One electron on the bare nuclei of C₆H₄N₂ (SMILES C#Cc1ncccn1)

The 12 nuclei of C₆H₄N₂ are fixed by this idealized Z-matrix, in bohr and degrees:
C1
C2 C1 2.27
C3 C2 2.69 C1 180
N4 C3 2.54 C2 116.7
C5 N4 2.54 C3 115.3 C2 180
C6 C5 2.6 N4 123.6 C3 0
C7 C6 2.6 C5 115.8 N4 0
N8 C7 2.54 C6 123.6 C5 0
H9 C1 2.01 C2 180
H10 C5 2.05 N4 115.3 C3 180
H11 C6 2.04 C5 122.1 N4 180
H12 C7 2.05 C6 121.2 C5 180
One nonrelativistic electron in ℝ³ has H = −½Δ − Σ Zᵢ/rᵢ in atomic units. We enclose the deepest levels of this ion, C₆H₄N₂⁵³⁺.

Bounds are rounded outwards (lower ones down, upper ones up). Percentages come from the printed numbers.

Near a nucleus Z, the other 11 attract by Φ + U₁ + U₂ + …, where the multipole Uₗ has the angular mean square (Mₗrˡ)²/(2l+1), so M₁ is the field. Its 1s level should be near e = −Z²/2 − Φ. Distances are shown rounded, but all sums use them unrounded.
C1: Φ = 6/2.27 + 6/4.96 + 7/6.51 + 2×6/8.92 + 6/10.0 + 7/6.52 + 1/2.01 + 2×1/10.4 + 1/12.1 ≈ 8.719, so e ≈ −26.719. The fields, 1.2 from C2, 0.25 from H9, 0.24 from C3, 0.17 from N4 and 7 more, combine to M₁ = 1.70; M₂ = 0.750 and M₃ = 0.182.
C2: Φ = 6/2.27 + 6/2.69 + 7/4.45 + 6/6.74 + 6/7.76 + 6/6.75 + 7/4.46 + 1/4.28 + 2×1/8.34 + 1/9.80 ≈ 11.144, so e ≈ −29.144. The fields, 1.2 from C1, 0.83 from C3, 0.35 from N4, 0.35 from N8 and 7 more, combine to M₁ = 0.602; M₂ = 0.980 and M₃ = 0.099.
C3: Φ = 6/4.96 + 6/2.69 + 2×7/2.54 + 2×6/4.29 + 6/5.07 + 1/6.97 + 2×1/6.12 + 1/7.11 ≈ 13.539, so e ≈ −31.539. The fields, 1.1 from N4, 1.1 from N8, 0.83 from C2, 0.33 from C5 and 7 more, combine to M₁ = 0.736; M₂ = 0.712 and M₃ = 0.357.
N4: Φ = 6/6.51 + 6/4.45 + 2×6/2.54 + 6/4.53 + 6/5.14 + 7/4.54 + 1/8.42 + 1/3.89 + 1/6.38 + 1/7.19 ≈ 11.699, so e ≈ −36.199. The fields, 0.93 from C3, 0.93 from C5, 0.34 from N8, 0.30 from C2 and 7 more, combine to M₁ = 1.83; M₂ = 0.578 and M₃ = 0.248.
C5: Φ = 6/8.92 + 6/6.74 + 6/4.29 + 7/2.54 + 6/2.6 + 6/4.41 + 7/5.14 + 1/10.9 + 1/2.05 + 1/4.07 + 1/6.30 ≈ 11.732, so e ≈ −29.732. The fields, 1.1 from N4, 0.89 from C6, 0.33 from C3, 0.31 from C7 and 7 more, combine to M₁ = 1.71; M₂ = 0.594 and M₃ = 0.286.
C6: Φ = 6/10.0 + 6/7.76 + 6/5.07 + 2×7/4.53 + 2×6/2.6 + 1/12.0 + 2×1/4.06 + 1/2.04 ≈ 11.328, so e ≈ −29.328. The fields, 0.89 from C5, 0.89 from C7, 0.34 from N4, 0.34 from N8 and 7 more, combine to M₁ = 1.71; M₂ = 0.527 and M₃ = 0.256.
C7: Φ = 6/8.92 + 6/6.75 + 6/4.29 + 7/5.14 + 6/4.41 + 6/2.6 + 7/2.54 + 1/10.9 + 1/6.30 + 1/4.07 + 1/2.05 ≈ 11.730, so e ≈ −29.730. The fields, 1.1 from N8, 0.89 from C6, 0.33 from C3, 0.31 from C5 and 7 more, combine to M₁ = 1.71; M₂ = 0.594 and M₃ = 0.286.
N8: Φ = 6/6.52 + 6/4.46 + 2×6/2.54 + 7/4.54 + 6/5.14 + 6/4.53 + 1/8.43 + 1/7.19 + 1/6.38 + 1/3.88 ≈ 11.693, so e ≈ −36.193. The fields, 0.93 from C7, 0.93 from C3, 0.34 from N4, 0.30 from C2 and 7 more, combine to M₁ = 1.83; M₂ = 0.577 and M₃ = 0.247.

Cutting space into disjoint balls and their exterior, with Neumann conditions, lowers every level. For a nucleus alone in a ball of radius d, the slopes of hydrogen's regular s and p solutions at Zd give floors, in units of Z²: N (d = 0.8) has its first two levels above −0.503×49 and −0.181×49; C (d = 0.8) has its first two levels above −0.509×36 and −0.193×36; H (d = 0.6) has no level under −2.557. In C3's ball the others attract by at most Σ Z/(distance − 0.8) ≈ 6/4.16 + 6/1.89 + 2×7/1.74 + 2×6/3.49 + 6/4.27 + 1/6.17 + 2×1/5.32 + 1/6.31, which rounds up to 18.2. The exterior's potential is harmonic, so it is lowest on some ball's surface. For each ball, here are that attraction, the floors under its first two levels, and the floor under the potential on its surface.
ball | others | first | second | surface
C1 | 11.3 | −29.7 | −18.3 | −18.8
C2 | 14.7 | −33.1 | −21.7 | −22.2
C3 | 18.2 | −36.6 | −25.2 | −25.7
N4, N8 | 15.3 | −40.0 | −24.2 | −24.1
C5, C7 | 15.5 | −33.9 | −22.5 | −23.0
C6 | 14.9 | −33.3 | −21.9 | −22.4
H10 (the worst H) | 13.1 | −15.7 | – | −14.8
So at most 8 levels lie under ρ = −25.7, set by C3's surface, and the ground energy is at least −40, against −1458 for the united atom.

With that count, Temple's lower bound lies about σ²/(−25.7 − e) under the energy of a trial function with variance σ². A plain 1s has σ² ≈ M₁²/Z² + 9M₂²/2Z⁴ + 45M₃²/Z⁶. The factor 1 + Σ Uₗ(1/(lZ²) + r/((l+1)Z)), over l ≤ L, cancels those multipoles and gains about 9M₁²/4Z⁴ + 15M₂²/2Z⁶ + 525M₃²/8Z⁸.
C1: σ² ≈ 1.70²/36 + 0.750²/288 + 0.182²/1037 ≈ 0.082, and with every remainder bounded it is at most 0.083, costing 0.083/1.02 = 0.081. Polarizing gains 0.0050 + 9.0×10⁻⁵ + 1.3×10⁻⁶, and leaves σ² ≤ 0.0032, 0.00038, 0.00031 for L = 1, 2, 3.
C2: σ² ≈ 0.602²/36 + 0.980²/288 + 0.099²/1037 ≈ 0.013, and with every remainder bounded it is at most 0.014, costing 0.014/3.44 = 0.0041. Polarizing gains 0.00063 + 0.00015 + 3.8×10⁻⁷, and leaves σ² ≤ 0.0036, 4.0×10⁻⁵, 4.1×10⁻⁵ for L = 1, 2, 3.
C3: σ² ≈ 0.736²/36 + 0.712²/288 + 0.357²/1037 ≈ 0.017, and with every remainder bounded it is at most 0.018, costing 0.018/5.84 = 0.0031. Polarizing gains 0.00094 + 8.1×10⁻⁵ + 5.0×10⁻⁶, and leaves σ² ≤ 0.0021, 0.00017, 2.5×10⁻⁵ for L = 1, 2, 3.
N4: σ² ≈ 1.83²/49 + 0.578²/534 + 0.248²/2614 ≈ 0.069, and with every remainder bounded it is at most 0.069, costing 0.069/10.5 = 0.0066. Polarizing gains 0.0031 + 2.1×10⁻⁵ + 7.0×10⁻⁷, and leaves σ² ≤ 0.00077, 0.00011, 7.7×10⁻⁵ for L = 1, 2, 3.
C5: σ² ≈ 1.71²/36 + 0.594²/288 + 0.286²/1037 ≈ 0.083, and with every remainder bounded it is at most 0.084, costing 0.084/4.03 = 0.021. Polarizing gains 0.0051 + 5.7×10⁻⁵ + 3.2×10⁻⁶, and leaves σ² ≤ 0.0018, 0.00035, 0.00024 for L = 1, 2, 3.
C6: σ² ≈ 1.71²/36 + 0.527²/288 + 0.256²/1037 ≈ 0.082, and with every remainder bounded it is at most 0.083, costing 0.083/3.63 = 0.023. Polarizing gains 0.0051 + 4.5×10⁻⁵ + 2.6×10⁻⁶, and leaves σ² ≤ 0.0016, 0.00031, 0.00023 for L = 1, 2, 3.
C7: σ² ≈ 1.71²/36 + 0.594²/288 + 0.286²/1037 ≈ 0.083, and with every remainder bounded it is at most 0.084, costing 0.084/4.03 = 0.021. Polarizing gains 0.0051 + 5.7×10⁻⁵ + 3.2×10⁻⁶, and leaves σ² ≤ 0.0018, 0.00035, 0.00024 for L = 1, 2, 3.
N8: σ² ≈ 1.83²/49 + 0.577²/534 + 0.247²/2614 ≈ 0.069, and with every remainder bounded it is at most 0.069, costing 0.069/10.5 = 0.0066. Polarizing gains 0.0031 + 2.1×10⁻⁵ + 6.9×10⁻⁷, and leaves σ² ≤ 0.00077, 0.00011, 7.7×10⁻⁵ for L = 1, 2, 3.

Lehmann's method treats the 8 functions together: if (H−λ)(H−ρ) is negative on the span of m of them, m levels lie between λ and ρ. Terms between sites are bounded by Cauchy–Schwarz. This and Ritz's upper bounds take 1.3 s of interval arithmetic. The table has each level's enclosure without polarization, its widths before rounding as L grows, and the best enclosure.
level | near | L=0 | widths at L=1, 2, 3 | best | width/Φ
1 | N4 | [−36.2060, −36.1993] | 7×10⁻⁵, 9×10⁻⁶, 6×10⁻⁶ | [−36.202502, −36.202494] | 7×10⁻⁵%
2 | N8 | [−36.1999, −36.1932] | 7×10⁻⁵, 9×10⁻⁶, 6×10⁻⁶ | [−36.196439, −36.196431] | 7×10⁻⁵%
3 | C3 | [−31.5422, −31.5391] | 0.0004, 3×10⁻⁵, 5×10⁻⁶ | [−31.540226, −31.540220] | 4×10⁻⁵%
4 | C5 | [−29.753, −29.731] | 0.0004, 8×10⁻⁵, 6×10⁻⁵ | [−29.73715, −29.73709] | 0.0005%
5 | C7 | [−29.752, −29.730] | 0.0004, 8×10⁻⁵, 6×10⁻⁵ | [−29.73556, −29.73550] | 0.0005%
6 | C6 | [−29.352, −29.328] | 0.0004, 8×10⁻⁵, 6×10⁻⁵ | [−29.33349, −29.33342] | 0.0006%
7 | C2 | [−29.1479, −29.1438] | 0.001, 1×10⁻⁵, 1×10⁻⁵ | [−29.14471, −29.14469] | 0.0002%
8 | C1 | [−26.801, −26.718] | 0.003, 0.0003, 0.0003 | [−26.7245, −26.7241] | 0.005%

Only the rounding of the Z-matrix makes Φ differ within {N4, N8} and {C5, C7}, which symmetry would make equivalent. The C levels spread over at least 4.81, from C3 up to C1. To more digits C5's e is in [−29.7319271, −29.7319270], so level 4 lies between 0.00516 and 0.00523 below it. The balls' −40 was 10% too low.